Seven quantum particles joined as a network of 11 bonds: bounds from springs

Seven distinguishable particles of mass 1 move in the three-dimensional continuum at zero total momentum. They are bonded along 12, 13, 14, 17, 25, 35, 36, 37, 46, 47, 56, and H = Σpᵢ²/2mᵢ + Σ_bonds v(r), with ħ = 1. Bound the ground-state energy E for v = ln r and v = r⁴.

Bounds are rounded outwards (lower ones down, upper ones up), and the constants in their formulas in the safe direction. Percentages come from the printed numbers.

If the kinetic energy is at least Σap², with each p conjugate to its bond, then E is at least the sum of the lowest levels e(a) of ap² + v. The naive split divides each particle's 1/2m equally among its bonds. Any springs kr²/2 on the bonds give a split that wastes nothing: if their ground state has ⟨r²⟩ = (3/2)D on a bond, then a = kD²/2 and p = Σₗ⟨rₗ·r⟩pₗ/⟨r²⟩ (optimized Hall–Post). In the tables D, a and e are rounded down in turn, and sums count each bond of a row. For k = 1 the normal modes' z = ω² solve (z² − 6z + 7)(z⁴ − 16z³ + 92z² − 224z + 194) = 0, and are 1.59, 2.15, 3.23, 4.41, 4.77, 5.85, so Σω = ΣD ≈ 11.23.
bonds | naive a | D | a
12 | 1/8 + 1/4 = 3/8 | 1.11043 | 0.61652
13 | 1/8 + 1/8 = 1/4 | 0.93767 | 0.43961
14 | 1/8 + 1/6 = 7/24 | 0.98578 | 0.48588
17 | 1/8 + 1/6 = 7/24 | 0.96622 | 0.46679
25 | 1/4 + 1/6 = 5/12 | 1.13443 | 0.64346
35 | 1/8 + 1/6 = 7/24 | 0.99428 | 0.49429
36 | 1/8 + 1/6 = 7/24 | 0.98031 | 0.48050
37 | 1/8 + 1/6 = 7/24 | 0.99184 | 0.49187
46 | 1/6 + 1/6 = 1/3 | 1.06314 | 0.56513
47 | 1/6 + 1/6 = 1/3 | 1.02294 | 0.52320
56 | 1/6 + 1/6 = 1/3 | 1.03995 | 0.54074

For v = ln r, scaling gives e(a) ≥ 1.04433 + (ln a)/2. The best springs obey k ∝ 1/D, solved by iteration (0.06 s) and rounded.
bond | naive e | e at k = 1 | tuned k | D | a | e
12 | 0.5539 | 0.80249 | 0.78 | 1.23729 | 0.59704 | 0.78644
13 | 0.3511 | 0.63339 | 1 | 0.96227 | 0.46298 | 0.65929
14 | 0.4282 | 0.68343 | 0.94 | 1.02640 | 0.49514 | 0.69287
17 | 0.4282 | 0.66339 | 0.97 | 0.99329 | 0.47851 | 0.67579
25 | 0.6065 | 0.82388 | 0.75 | 1.28168 | 0.61601 | 0.80208
35 | 0.4282 | 0.69201 | 0.92 | 1.04967 | 0.50683 | 0.70454
36 | 0.4282 | 0.67786 | 0.94 | 1.02309 | 0.49195 | 0.68964
37 | 0.4282 | 0.68955 | 0.94 | 1.02232 | 0.49121 | 0.68888
46 | 0.4950 | 0.75898 | 0.85 | 1.13567 | 0.54814 | 0.74371
47 | 0.4950 | 0.72043 | 0.9 | 1.06975 | 0.51496 | 0.71249
56 | 0.4950 | 0.73692 | 0.86 | 1.11456 | 0.53416 | 0.73080
Summing over bonds gives E ≥ 5.1375 (naive), 7.88233 (k = 1) and 7.88653 (tuned k). Parabolas α + 0.479 kr²/2 that touch v lie above it, so envelope theory gives Σα + (3/2)Σω ≤ −0.8245 + 15.8880 × √0.479, and E ≤ 10.1716. A Gaussian with variances sD has ⟨H⟩ ≤ 3.9720/s + 5.5 ln s + 4.4323, so E ≤ 8.1422 at s = 0.722. Write it as exp(−ρ²/4s). Any function of this hyperradius ρ sees at most −0.88267∇² + 11 ln ρ − 11.153 in 18 dimensions, the operator that reproduces those terms, so E ≤ 8.0921.
Thus 7.88653 ≤ E ≤ 8.0921. Relative to ⟨T⟩ = 5.5, the three splits fall short by 54%, 3.8% and 3.7%, and the envelope misses by 38%. Tuning the springs closes 2% of the gap left at k = 1.

For v = r⁴, scaling gives e(a) ≥ 3.79967 a^(2/3). The best springs obey k ∝ D, solved by iteration (0.06 s) and rounded.
bond | naive e | e at k = 1 | tuned k | D | a | e
12 | 1.975 | 2.75239 | 0.98 | 1.12975 | 0.62540 | 2.77876
13 | 1.507 | 2.19680 | 0.87 | 0.99004 | 0.42637 | 2.15246
14 | 1.671 | 2.34836 | 0.9 | 1.03232 | 0.47955 | 2.32792
17 | 1.671 | 2.28644 | 0.89 | 1.01748 | 0.46069 | 2.26647
25 | 2.119 | 2.83200 | 1 | 1.14554 | 0.65613 | 2.86905
35 | 1.671 | 2.37538 | 0.91 | 1.03610 | 0.48844 | 2.35660
36 | 1.671 | 2.33099 | 0.9 | 1.02613 | 0.47382 | 2.30934
37 | 1.671 | 2.36762 | 0.91 | 1.04182 | 0.49385 | 2.37397
46 | 1.826 | 2.59723 | 0.96 | 1.09562 | 0.57618 | 2.63098
47 | 1.826 | 2.46712 | 0.93 | 1.06610 | 0.52850 | 2.48375
56 | 1.826 | 2.52196 | 0.94 | 1.07500 | 0.54314 | 2.52941
Summing over bonds gives E ≥ 19.434 (naive), 27.07629 (k = 1) and 27.07871 (tuned k). Parabolas α + 3.61 kr²/2 that touch v lie below it, so envelope theory gives Σα + (3/2)Σω ≥ −7.702 + 16.225 × √3.61, and E ≥ 23.125. A Gaussian with variances sD has ⟨H⟩ ≤ 4.0564/s + 185.62 s², so E ≤ 27.421 at s = 0.222. Functions of its hyperradius see at most −0.90143∇² + 0.51562 ρ⁴ in 18 dimensions, so E ≤ 27.331.
Thus 27.07871 ≤ E ≤ 27.331. Relative to the best upper bound, the three splits fall short by 29%, 0.93% and 0.92%, and the envelope misses by 15%. Tuning the springs closes under 1% of the gap left at k = 1.